The spinless Salpeter equation for two quarks of mass 0.25 GeV in a string-breaking potential

In the continuum in three dimensions (ħ = c = 1, r in GeV⁻¹), H = 2√(p² + 0.0625) + V(r), with V = −0.5/r + 2(1 − e^(−0.1r)). Bound the lowest level E for ℓ = 0, 1 and 2. Gaps are relative to the binding energy below 2.5.

Bounds are rounded outwards (lower ones down, upper ones up). Gaps and other percentages come from the printed numbers.

Two local substitutes for the root give lower bounds. One is Herbst's inequality, which in the sector ℓ is |p| ≥ C/r with C = 2Γ(ℓ/2 + 1)²/Γ(ℓ/2 + ½)². It's applied after √(p² + 0.0625) ≥ s|p| + 0.25√(1 − s²) for any s in [0, 1]. The other uses that the square root is operator monotone: for any φ(r), 0.0625 + p² ≥ M = 0.0625 + φ′ + (2ℓ + 2)φ/r − φ², so H ≥ V + 2√M if M ≥ 0. From above, the root lies below each tangent (0.0625 + p² + μ²)/(2μ), which gives a Schrödinger operator, and Ritz's method can take it exactly in momentum space. All bounds are proved in interval arithmetic. Brackets show the gap to the best bound on the other side.

For ℓ = 0, where the binding energy is about 1.24 (uncertified):
- With C = 2/π and s = 0.82, V + 1.64C/r ≥ 0.631, with its minimum at r ≈ 1.8, and the mass adds about 0.286, so E ≥ 0.91 (28%).
- φ = 0.5/r gives M = 0.25/r² + 0.0625 and E ≥ 0.77 (39%), tightest at r ≈ 1.4.
- φ = 0.24/r + 0.177r e^(−0.2r) gives M = 0.1824/r² + 0.0625 + 0.44604e^(−0.2r) − 0.0354r e^(−0.2r) − 0.031329r²e^(−0.4r) and E ≥ 1.186 (5.8%), tightest at r ≈ 0.91 and 5.1.
- φ = 0.07/r + 0.104r e^(−0.2r) + 0.158 gives M = 0.0651/r² + 0.29388/r + 0.037536 + 0.29744e^(−0.2r) − 0.053664r e^(−0.2r) − 0.010816r²e^(−0.4r) and E ≥ 1.218 (3.2%), tightest at r ≈ 3.5.
- The best φ solves a Klein–Gordon problem: a validated node count shows 0.0625 + p² ≥ max(1.229 − V, 0)²/4, so E ≥ 1.229 (2.3%).
- The nonrelativistic tangent μ = 0.25 adds 0.5 to the level of p²/0.25 + V, at most 0.9238, so E ≤ 1.424 (16%).
- The tangent μ = 0.47 adds about 0.6030 to the level of p²/0.47 + V, at most 0.7124, so E ≤ 1.316 (7.0%).
- The radial function e^(−0.46r) has ⟨V⟩ = 4012027/13265100 ≈ 0.3024 and ⟨p²⟩ = 0.2116, so Jensen's inequality would put its kinetic term below 1.0471. Its momentum density, ∝ p²/(p² + 0.2116)⁴, gives about 0.9564, so E ≤ 1.259 (2.4%).
- Polynomials of 4, 6 and 8 terms times e^(−r) give E ≤ 1.26146, 1.25812 and 1.25787 (3.5 s).
So 1.229 ≤ E ≤ 1.25787, a gap of 2.3%. The last Ritz step gained 0.87% of that.

For ℓ = 1, where the binding energy is about 0.822 (uncertified):
- With C = π/2 and s = 0.85, V + 1.7C/r ≥ 1.2019, with its minimum at r ≈ 4.0, and the mass adds about 0.2634, so E ≥ 1.465 (26%).
- φ = 1.5/r gives M = 2.25/r² + 0.0625 and E ≥ 1.435 (30%), tightest at r ≈ 3.9.
- φ = 0.4/r + 0.104r e^(−0.1r) gives M = 1.04/r² + 0.0625 + 0.4368e^(−0.1r) − 0.0104r e^(−0.1r) − 0.010816r²e^(−0.2r) and E ≥ 1.653 (3.1%), tightest at r ≈ 3.4 and 11.
- φ = 0.07/r + 0.10996r e^(−0.1r) + 0.099r e^(−0.5r) gives M = 0.2051/r² + 0.0625 + 0.5344056e^(−0.1r) − 0.010996r e^(−0.1r) − 0.0120912016r²e^(−0.2r) + 0.48114e^(−0.5r) − 0.0495r e^(−0.5r) − 0.02177208r²e^(−0.6r) − 0.009801r²e^(−r) and E ≥ 1.667 (1.4%), tightest at r ≈ 0.94, 4.2 and 11.
- The best φ gives E ≥ 1.6698 (1.1%).
- The nonrelativistic tangent μ = 0.25 adds 0.5 to the level of p²/0.25 + V, at most 1.34401, so E ≤ 1.8441 (21%).
- The tangent μ = 0.49 adds about 0.61755 to the level of p²/0.49 + V, at most 1.09803, so E ≤ 1.7156 (5.6%).
- The radial function r e^(−0.45r) has ⟨V⟩ ≈ 0.70652 and ⟨p²⟩ = 0.2025, so Jensen's inequality would put its kinetic term below 1.02957. Its momentum density, ∝ p⁴/(p² + 0.2025)⁶, gives about 0.97413, so E ≤ 1.6807 (1.3%).
- Polynomials of 4, 6 and 8 terms times r e^(−0.6r) give E ≤ 1.678642, 1.678598 and 1.678596 (3.5 s).
So 1.6698 ≤ E ≤ 1.678596, a gap of 1.1%. The last Ritz step gained under 0.1% of that.

For ℓ = 2, where the binding energy is about 0.544 (uncertified):
- With C = 8/π and s = 0.87, V + 1.74C/r ≥ 1.5575, with its minimum at r ≈ 6.0, and the mass adds about 0.2465, so E ≥ 1.804 (28%).
- φ = 2.5/r gives M = 6.25/r² + 0.0625 and E ≥ 1.790 (30%), tightest at r ≈ 5.9.
- φ = 0.3/r + 0.107r e^(−0.1r) gives M = 1.41/r² + 0.0625 + 0.6848e^(−0.1r) − 0.0107r e^(−0.1r) − 0.011449r²e^(−0.2r) and E ≥ 1.945 (2.0%), tightest at r ≈ 4.5 and 8.9.
- φ = 0.03/r + 0.057r e^(−0.1r) + 0.2464r/(1 + r) gives M = 0.1491/r² + 0.0625 + 0.39558e^(−0.1r) − 0.0057r e^(−0.1r) − 0.003249r²e^(−0.2r) + 1.710016/(1 + r) − 0.0280896r²e^(−0.1r)/(1 + r) − 0.2464r/(1 + r)² − 0.06071296r²/(1 + r)² and E ≥ 1.9500 (1.1%), tightest at r ≈ 5.1 and 12.
- The best φ gives E ≥ 1.9510 (0.89%).
- The nonrelativistic tangent μ = 0.25 adds 0.5 to the level of p²/0.25 + V, at most 1.62255, so E ≤ 2.1226 (32%).
- The tangent μ = 0.5 adds 0.625 to the level of p²/0.5 + V, at most 1.36079, so E ≤ 1.9858 (6.4%).
- The radial function r² e^(−0.46r) has ⟨V⟩ ≈ 0.95206 and ⟨p²⟩ = 0.2116, so Jensen's inequality would put its kinetic term below 1.04710. Its momentum density, ∝ p⁶/(p² + 0.2116)⁸, gives about 1.00503, so E ≤ 1.9571 (1.1%).
- Polynomials of 4, 6 and 8 terms times r² e^(−0.6r) give E ≤ 1.955893, 1.955847 and 1.955846 (3.7 s).
So 1.9510 ≤ E ≤ 1.955846, a gap of 0.89%. The last Ritz step gained under 0.1% of that.

The step from ℓ = 0 to ℓ = 1 is therefore between 0.411 and 0.450 GeV.